Handy–Bessis bounds for a superconducting island with Josephson energy −5 cos φ + 1.6 cos 3φ

A superconducting island has H = 4n² + V in units of its charging energy e²/2C, with V = −5 cos φ + 1.6 cos 3φ. The phase φ has period 2π, and n = −i d/dφ counts Cooper pairs, with no cut-off. V has local minima of −4.67 at φ ≈ ±0.775; a local minimum of 3.40 at φ = π; a local maximum of −3.40 at φ = 0; local maxima of 4.67 at φ ≈ ±2.37. Bound the lowest level, E₀.

Bounds, including derived ones, are rounded outwards (lower ones down, upper ones up). Widths come from the printed numbers.

The lowest state has no node, so cₜ = ∫ψ cos tφ dφ are the moments of a positive measure. For a test function h, (H − E)h = R with
  R = −4h″ + (−5 cos φ + 1.6 cos 3φ − E)h.
At E = E₀, ∫Rψ dφ = 0. Taking h = cos tφ gives
  0.8cₜ₊₃ − 2.5cₜ₊₁ + [4t² − E]cₜ − 2.5cₜ₋₁ + 0.8cₜ₋₃ = 0
With c₀ = 1, in terms of E, c₁ and c₂,
  c₃ = 0.625E + 3.125c₁
  c₄ = 3.125 − 5c₁ + 1.25Ec₁ + 2.125c₂
  c₅ = (125E + 761c₁ − 1280c₂ + 80Ec₂)/64
  c₆ = (561 − 1800E + 50E² − 10000c₁ + 500Ec₁ + 625c₂)/64
  c₇ = (−128000 + 6125E + 228313c₁ − 54400Ec₁ + 800E²c₁ − 119040c₂ + 3360Ec₂)/512

Their Toeplitz matrix must be positive. Where that fails, some h has R > 0, which the integral above forbids at E₀. At E = −3.6,
  h = 1.7 + cos φ
  h″ = −cos φ
  R = 3.62 − 0.9 cos φ − 1.7 cos 2φ + 2.72 cos 3φ + 0.8 cos 4φ
R is positive, with minimum 0.21 at φ ≈ ±0.840. As h > 0 too, the local energy E + R/h exceeds E, and E₀ > −3.6 (Barta).
At E = −2.16,
  h = 8247 + 6760 cos φ + 592 cos 2φ − 310 cos 3φ − 100 cos 4φ − cos 5φ
  h″ = −6760 cos φ − 2368 cos 2φ + 2790 cos 3φ + 1600 cos 4φ + 25 cos 5φ
  R = 665.52 − 679.8 cos φ + 32.92 cos 2φ + 135.6 cos 3φ − 430.5 cos 4φ + 621.44 cos 5φ − 245.5 cos 6φ − 80 cos 7φ − 0.8 cos 8φ
R is positive, with minimum 9.3 at φ ≈ ±0.725. Also h > 0, so E₀ > −2.16.
At E = −1.3,
  h = −32 − 30 cos φ − 3 cos 2φ + cos 3φ
  h″ = 30 cos φ + 12 cos 2φ − 9 cos 3φ
  R = 34.2 + 6.1 cos φ − 3.4 cos 2φ − 6.4 cos 3φ − 26.5 cos 4φ − 2.4 cos 5φ + 0.8 cos 6φ
R is positive, with minimum 2.4 at φ = 0. Here h < 0, so the local energy E + R/h is below E, and E₀ < −1.3.
At E = −2.09,
  h = −7958 − 6820 cos φ − 600 cos 2φ + 300 cos 3φ + 100 cos 4φ + cos 5φ
  h″ = 6820 cos φ + 2400 cos 2φ − 2700 cos 3φ − 1600 cos 4φ − 25 cos 5φ
  R = 657.78 − 643.8 cos φ − 9.2 cos 2φ − 55.8 cos 3φ + 400.5 cos 4φ − 627.91 cos 5φ + 237.5 cos 6φ + 80 cos 7φ + 0.8 cos 8φ
R is positive, with minimum 5.0 at φ ≈ ±0.272. Here h < 0, so the local energy E + R/h is below E, and E₀ < −2.09.
The table has the best bounds found as more moments are used, each with an exactly checked h. Diagonalization guides the search for E. The interval's width is relative to the first excitation energy, E₁ − E₀ ≈ 5.26.

moments up to | largest parity block | E₀ | width | seconds
harmonic 4 | 3 | [−3.5, 0.1] | 0.68 | 0.02
harmonic 6 | 4 | [−2.57, −1.5] | 0.20 | 0.02
harmonic 8 | 5 | [−2.149, −2.103] | 0.0087 | 0.03
harmonic 10 | 6 | [−2.12605, −2.12527] | 1.5×10⁻⁴ | 0.04
harmonic 12 | 7 | [−2.125683, −2.125631] | 9.9×10⁻⁶ | 0.04
harmonic 14 | 8 | [−2.12565724, −2.12565672] | 9.9×10⁻⁸ | 0.04

Perturbation theory about the free island multiplies its lowest state by 1 + h₁ + h₂ + …, with
  h₁ = (225 cos φ − 8 cos 3φ)/180
  h₂ = (32625 cos 2φ − 4500 cos 4φ + 64 cos 6φ)/259200
Its energy term vanishes at orders 3 and 5. Its partial sums, of the terms as rounded, compare with the best bounds on E₀ as follows.

order | energy term | sum | (sum − nearer bound)/(E₁ − E₀)
0 and 1 | 0 | 0 | 0.40
2 | −5689/1800 ≈ −3.16 | −3.16 | −0.20
4 | ≈ 2.34 | −0.82 | 0.25
6 | ≈ −3.54 | −4.36 | −0.42

Let E* be the lowest level for V = −2.5 cos φ + 1.6 cos 3φ. With test functions h,
  R = −4h″ + (−2.5 cos φ + 1.6 cos 3φ − E)h
  0.8cₜ₊₃ − 1.25cₜ₊₁ + [4t² − E]cₜ − 1.25cₜ₋₁ + 0.8cₜ₋₃ = 0
  c₃ = (10E + 25c₁)/16
  c₄ = (25 − 80c₁ + 20Ec₁ + 9c₂)/16
  c₅ = (250E + 769c₁ − 5120c₂ + 320Ec₂)/256
At E = −0.75,
  h = 138000 + 72600 cos φ + 1400 cos 2φ − 6000 cos 3φ − 1000 cos 4φ − cos 5φ
  h″ = −72600 cos φ − 5600 cos 2φ + 54000 cos 3φ + 16000 cos 4φ + 25 cos 5φ
  R = 7950 − 1580 cos φ − 1720.8 cos 2φ − 200 cos 3φ + 831.25 cos 4φ + 2269.25 cos 5φ − 4798.75 cos 6φ − 800 cos 7φ − 0.8 cos 8φ
R is positive, with minimum 2000 at φ = 0. Also h > 0, so E* > −0.75.
At E = −0.66,
  h = −136600 − 74000 cos φ − 1700 cos 2φ + 6000 cos 3φ + 1000 cos 4φ + cos 5φ
  h″ = 74000 cos φ + 6800 cos 2φ − 54000 cos 3φ − 16000 cos 4φ − 25 cos 5φ
  R = 7144 − 1775 cos φ − 2521.2 cos 2φ + 2275 cos 3φ − 2041.25 cos 4φ − 2509.34 cos 5φ + 4798.75 cos 6φ + 800 cos 7φ + 0.8 cos 8φ
R is positive, with minimum 1100 at φ ≈ ±1.45. Here h < 0, so the local energy E + R/h is below E, and E* < −0.66.
Moments up to harmonic 14 put E* in [−0.70226840, −0.70226758], and E* − E₀ in [1.42338832, 1.42338966].